A moment hierarchy for spins 5/2 on a Möbius ladder with 12 rungs

All 24 sites have spin s = 5/2. H = Σ J Sᵢ·Sⱼ over 36 bonds:
J = 1 on the path 1–2–…–24, 1–13, 1–24, 2–14, 3–15, 4–16, 5–17, 6–18, 7–19, 8–20, 9–21, 10–22, 11–23, 12–24
It has 4.7×10¹⁸ states and 48 site symmetries. Enclose its ground-state energy E₀.

Bounds are rounded outwards (lower ones down, upper ones up), and μ is rounded up. Gaps and percentages come from the printed bounds.

Luttinger–Tisza. The matrix J has det(x − J) = x²(x + 1)(x − 1)²(x − 2)²(x − 3)(x² − 2x − 2)²(x² + 2x − 1)²(x⁴ + 4x³ + 2x² − 4x − 2)². Its lowest eigenvalue is about −2.9319 (2-fold), so J + μ ⪰ 0 for μ = 2.932. Then H + ½Σ μSᵢ² is a sum of squares, and E₀ ≥ −½Σ μ s(s+1) = −½(24×2.932×8.75) ≥ −307.86. With s² instead, unentangled states have ⟨H⟩ ≥ −219.90.

Or split H into solvable pieces and their symmetry images, and add up the minima. S(A) sums the spins on the sites A:
  0.5 S₁·S(2,13,24) ≥ −0.5×(5/2)×(15/2 + 1) = −10.625 [24 images]
Pairs in several pieces get their full J: 2×0.5 = 1 on 1–2, 1–13 (and pairs equivalent by symmetry). So E₀ ≥ −24×10.625 = −255. Luttinger–Tisza's optimum would make 0.5 S₁·S(2,13,24) ≈ −12.8, below its minimum.

Matrix-product states of spin 0 keeping 10, 30, 100 and 300 multiplets (72 s) certify E₀ ≤ −237.01, −242.33, −243.15 and −243.22. From below, minimize ⟨H⟩ over moments that obey ⟨O†O⟩ ≥ 0 for O in a growing span of operators, and two commutator conditions that any ground state meets. Quadratics are Sᵢ·Sⱼ, Sᵢ×Sⱼ and the symmetric traceless tensors SᵢᵃSⱼᵇ (also with i = j). Gaps are relative to the best trial energy, −243.22:
  the identity and the 24 spins, which is Luttinger–Tisza with the best μ (12 moments, <0.1 s): E₀ ≥ −307.85, gap 27%
  + quadratics on the 36 bonds (105 moments, <0.1 s): E₀ ≥ −245.73, gap 1.0%
  + quadratics on 84 pairs within distance 2 (298 moments, 0.3 s): E₀ ≥ −245.25, gap 0.83%
  + quadratics on all 276 pairs (918 moments, 5 s): E₀ ≥ −244.56, gap 0.55%
  + ⟨[H, Sᵢ·Sⱼ×Sₖ]⟩ = 0 (918 moments, 4 s): E₀ ≥ −244.47, gap 0.51%
  + ⟨[O†, [H, O]]⟩ ≥ 0 (918 moments, 13 s): E₀ ≥ −244.21, gap 0.41%
  + Sᵢ(Sⱼ·Sₖ) and Sᵢ·Sⱼ×Sₖ on connected sites (2004 moments, 30 s): E₀ ≥ −243.50, gap 0.12%
So −10.146 ≤ E₀/24 ≤ −10.134. Entanglement gains at least −219.9 + 243.22 = 23.32, and the enclosure's width, 0.28, is 1.2% of that.

The quadratics gain 63.29 in reaching −244.56. That bound falls to −249.45 (8% of the gain lost) without Sᵢ·Sⱼ, falls to −289.01 (70% of the gain lost) without Sᵢ×Sⱼ and falls to −244.59 (under 1% of the gain lost) without the tensors.

Uncertified mean ⟨Sᵢ·Sⱼ⟩ in the last relaxation (trial state in brackets), for 204 of the 276 pairs:
  distance 1: −6.65 (−6.64) on 24 pairs like 1–2, −7.00 (−7.00) on 12 pairs like 1–13
  distance 2: 4.99 (4.97) on 24 pairs like 1–3, 5.84 (5.84) on 24 pairs like 1–12
  distance 3: −3.89 (−3.87) on 24 pairs like 1–4, −4.98 (−4.97) on 24 pairs like 1–11
  distance 4: 2.64 (2.62) on 24 pairs like 1–5
  distance 5: −1.35 (−1.34) on 24 pairs like 1–6
  distance 6: −0.004 (−0.004) on 24 pairs like 1–7
The pieces' gap of 4.8% arises as the trial state's unrounded correlations give 0.5 S₁·S(2,13,24) ≈ −10.13 against −10.625.

With ⟨H⟩ at most the trial energy, quadratics and commutators certify that in any ground state ⟨Sᵢ·Sⱼ⟩, averaged over the 24 pairs like 1–2, is in [−6.72, −6.57], below the unentangled limit −6.25. Likewise S(S+1) ≤ 8.2, so the total spin is at most 2.